Weighted cluster bounds for the extended Hubbard model on a chain with triangles, four-rings and four sites per cell at n = 1

Spin-½ electrons move on an infinite one-dimensional lattice with sites A, B, C and D in each cell. Each cell's bonds, with the far end's cell offset in brackets, are of four types:
  α: A–C, A–D, B–C, B–D
  β: C–D
  γ: A–B(1)
  δ: C–C(1), D–D(1)
Coordination numbers are 3 for A and B, and 5 for C and D.

  H = Σ_bonds [−t T_ij + V q_i q_j] + Σ_sites (U/2) q_i²,

with T_ij = Σ_σ (c†_iσ c_jσ + h.c.) and q_i = n_i − 1. Here t = 1, V = 1.5 and U = 10. There is n = 1 electron per site, and e is the ground-state energy per site. How well do clusters of 2 to 8 sites bound e from below?

Bounds are rounded outwards (lower ones down, upper ones up), and levels are rounded down unless marked “about”. Unless stated otherwise, gaps and percentages come from the printed numbers.

Single bonds. Sharing each site's terms equally among its bonds writes H as a sum of two-site operators h.
  α, 4 per cell (1 = A, 2 = C): h = −T_12 + 1.5 q_1 q_2 + (5/3) q_1² + q_2². With N = 0 to 4 electrons the lowest levels are 25/6, 4/3 − (1/3)√10 ≥ 0.2792, −1.5, 4/3 − (1/3)√10 ≥ 0.2792 and 25/6.
  β, 1 per cell (1 = C, 2 = D): h = −T_12 + 1.5 q_1 q_2 + (q_1² + q_2²). The levels are 3.5, 0, 0.25 − 0.25√65 ≥ −1.7656, 0 and 3.5.
  γ, 1 per cell (1 = A, 2 = B): h = −T_12 + 1.5 q_1 q_2 + (5/3)(q_1² + q_2²). The levels are 29/6, 2/3, 11/12 − (1/12)√697 ≥ −1.2834, 2/3 and 29/6.
  δ, 2 per cell (1 = C, 2 = C): the same h as β.
The minima add, so e ≥ [4 × (−1.5) − 1.7656 − 1.2834 + 2 × (−1.7656)]/4 ≥ −3.1451.

Upper bounds come from trial states. Uncorrelated sites, filled at random so as to minimize just the on-site terms, have energy 0. A Hartree–Fock state in a doubled cell (local spins up to 0.46, hardly any net spin) gives e ≤ −0.3894. Matrix-product states of bond dimension 16, 40 and 100 give e ≤ −0.4296, −0.4470 and −0.4519. A gap is the distance from a lower bound to −0.4519, relative to the energy 0.4519 gained over the uncorrelated sites.

Anderson's clusters. Averaging a ground state over the lattice's symmetries keeps its energy and gives equivalent terms equal means. The equivalent sites are A ~ B and C ~ D. So if a cluster operator h has the same total coefficient, for each type of term, as one cell of H − μ Σ q_i, then 4e = ⟨h⟩, which is at least the lowest level λ of h over all sectors of particle number and Sᶻ. Each bound has its own best μ, and a cluster's means refer to a mixture of the lowest states of h with the right density. Several clusters (I, II, …) may share h, and then their λ add. In equal sharing, each of them counts once for every symmetric copy that it has per cell. The table gives the lower bound on e when each total is shared equally, and when the shares are optimized. Sites are named by position, so B1 is site B of cell 1.
row | sites | shape | bonds | largest sector | equal weights | optimized | gap | seconds
(a) | A0 C0 D0; A0 C0 B1; A0 C0 C1 | triangle; path; path | 2α 1β; 1α 1γ; 1α 1δ | 9 | −1.7873 | −1.4009 | 210% | 0.3
(b) | A0 C0 D0 B1; A0 C0 B1 C1 | triangle, one dangling site; 4-ring | 2α 1β 1γ; 2α 1γ 1δ | 36 | −1.3114 | −1.2108 | 168% | 0.3
(c) | A0 C0 D0 B1 C1 | triangle, 4-ring | 3α 1β 1γ 1δ | 100 | −1.0758 | −0.8264 | 83% | 0.3
(d) | A0 C0 D0 B1 C1 D1 | two triangles, three 4-rings | 4α 2β 1γ 2δ | 400 | −0.7723 | −0.7723 | 71% | 0.2
(e) | A0 B0 C0 D0 B1 C1 D1 | three triangles, three 4-rings | 6α 2β 1γ 2δ | 1225 | −0.7506 | −0.7045 | 56% | 2
(f) | A0 B0 C0 D0 A1 B1 C1 D1 | four triangles, three 4-rings | 8α 2β 1γ 2δ | 4900 | −0.7990 | −0.6923 | 53% | 5
With equal weights (f) loses to some smaller cluster. Optimized, (e) with 7 sites beats every equal-weight row.

Number the sites as listed, from 1. Row (b) has bonds α 12 13, β 23, γ 14 in I and α 12 34, γ 13, δ 24 in II. Its optimized weights, at μ = −0.16, round to
  h on I = −2.45(T_12 + T_13)/2 − T_23 − 0.4 T_14 + 7.87 q_1² + 0.31 q_4² + 3.38(q_2² + q_3²)/2 + 4.76(q_1 q_2 + q_1 q_3)/2 + 1.5 q_2 q_3 + 3.56 q_1 q_4 + 0.14 q_1 + 0.27 q_4 − 2.93(q_2 + q_3)/2.
  h on II = −1.55(T_12 + T_34)/2 − 0.6 T_13 − 2 T_24 + 1.82(q_1² + q_3²)/2 + 6.62(q_2² + q_4²)/2 + 1.24(q_1 q_2 + q_3 q_4)/2 − 2.06 q_1 q_3 + 3 q_2 q_4 − 0.09(q_1 + q_3)/2 + 3.25(q_2 + q_4)/2.
With 0, 1, 2, … electrons the lowest levels are about 23.90, 7.48, 0.67, −1.756, −1.752, −1.751, −0.86, 2.29, 18.86 on I; 7.46, 0.07, −3.090, −2.52, −3.091, −2.44, −3.093, 3.17, 13.78 on II. The proved minima give e ≥ [−1.7561 − 3.0931]/4 = −1.2123. A separate certificate, not shown, has less rounded coefficients, and its own minima over all particle numbers give −1.2108.

Row (c) has bonds α 12 13 45, β 23, γ 14, δ 25. Its optimized weights, at μ = −0.24, round to
  h = −2.05 T_12 − 0.87 T_13 − 1.08 T_45 − T_23 − T_14 − 2 T_25 + 9.04 q_1² + 0.96 q_4² + 7.22 q_2² + 2.78 q_5² + 4.64 q_1 q_2 + 2.64 q_1 q_3 − 1.28 q_4 q_5 + 1.5 q_2 q_3 + 1.5 q_1 q_4 + 3 q_2 q_5 + 0.19 q_1 + 0.29 q_4 + 0.07 q_2 − 0.06 q_3 + 0.47 q_5.
The levels are about 31.04, 11.68, −0.40, −2.64, −3.306, −3.307, −3.310, −1.92, 1.18, 13.41, 32.96. The proved minimum gives e ≥ −3.3100/4 = −0.8275. A separate certificate with less rounded coefficients gives −0.8264.

Row (f) has bonds α 13 14 23 24 57 58 67 68, β 34 78, γ 16, δ 37 48. In its certificate, at μ = −0.08, h is the sum over rows of the coefficient times the average of the operators.
operators | equal share | mean at equal shares (uncertified) | optimized coefficient, rounded
T_ij on α bonds, total −4:
  T_13, T_14, T_67, T_68 | 1/2 | 0.13 | −3.14
  T_23, T_24, T_57, T_58 | 1/2 | 0.44 | −0.86
q_i² on A and B, total 10:
  q_1², q_6² | 1/2 | 0.17 | 9.63
  q_2², q_5² | 1/2 | 0.05 | 0.37
q_i q_j on α bonds, total 6:
  q_1 q_3, q_1 q_4, q_6 q_7, q_6 q_8 | 1/2 | −0.01 | 3.95
  q_2 q_3, q_2 q_4, q_5 q_7, q_5 q_8 | 1/2 | −0.02 | 2.05
q_i on A and B, total 0.16:
  q_1, q_6 | 1/2 | −0.001 | 0.47
  q_2, q_5 | 1/2 | −0.01 | −0.31
The terms that leave no choice add −(T_34 + T_78)/2 − T_16 − 2(T_37 + T_48)/2 + 10(q_3² + q_4² + q_7² + q_8²)/4 + 1.5(q_3 q_4 + q_7 q_8)/2 + 1.5 q_1 q_6 + 3(q_3 q_7 + q_4 q_8)/2 + 0.16(q_3 + q_4 + q_7 + q_8)/4.
The levels are about 31.68, 22.00, 13.87, 8.31, 3.58, 0.22, −2.06, −2.45, −2.769, −2.763, −2.68, −0.34, 2.78, 7.95, 14.64, 22.40, 32.32. The proved minimum gives e ≥ −2.7692/4 = −0.6923. Equal weights let ⟨T_23⟩ exceed ⟨T_13⟩ by 0.31, and the optimum brings both to about 0.32.

Reweighting (f) gains 0.1067, or 31% of its gap at equal weights. By the unrounded bounds of separate runs, reweighting only q_i² gives 28% of that gain, only T_ij gives 25%, only q_i q_j gives 2% and only q_i gives under 1%. Reweighting all but q_i² gives 28%, all but T_ij gives 59%, all but q_i q_j gives over 99% and all but q_i gives over 99%.

The gap 0.2404 of (f) splits among the terms of H by the difference of their uncertified means:
term | coefficient per site | mean in the bound | in the best trial state | part of the gap
T_ij on α bonds | −1 | 0.318 | 0.459 | −0.141
T_ij on γ bonds | −0.25 | 0.628 | 0.506 | 0.031
T_ij on δ bonds | −0.5 | 1.328 | 0.451 | 0.439
q_i² on A and B | 2.5 | 0.066 | 0.076 | 0.025
q_i² on C and D | 2.5 | 0.178 | 0.098 | −0.200
q_i q_j on α bonds | 1.5 | −0.016 | −0.023 | −0.011
q_i q_j on δ bonds | 0.75 | −0.142 | −0.022 | 0.090
Three smaller terms, not listed, make up 0.007.

Result: −0.6923 ≤ e ≤ −0.4519, a gap of 53%. The lower bound comes from row (f), as worked above. The best mean-field energy found, −0.3894, is too high by 0.0625 to 0.3029.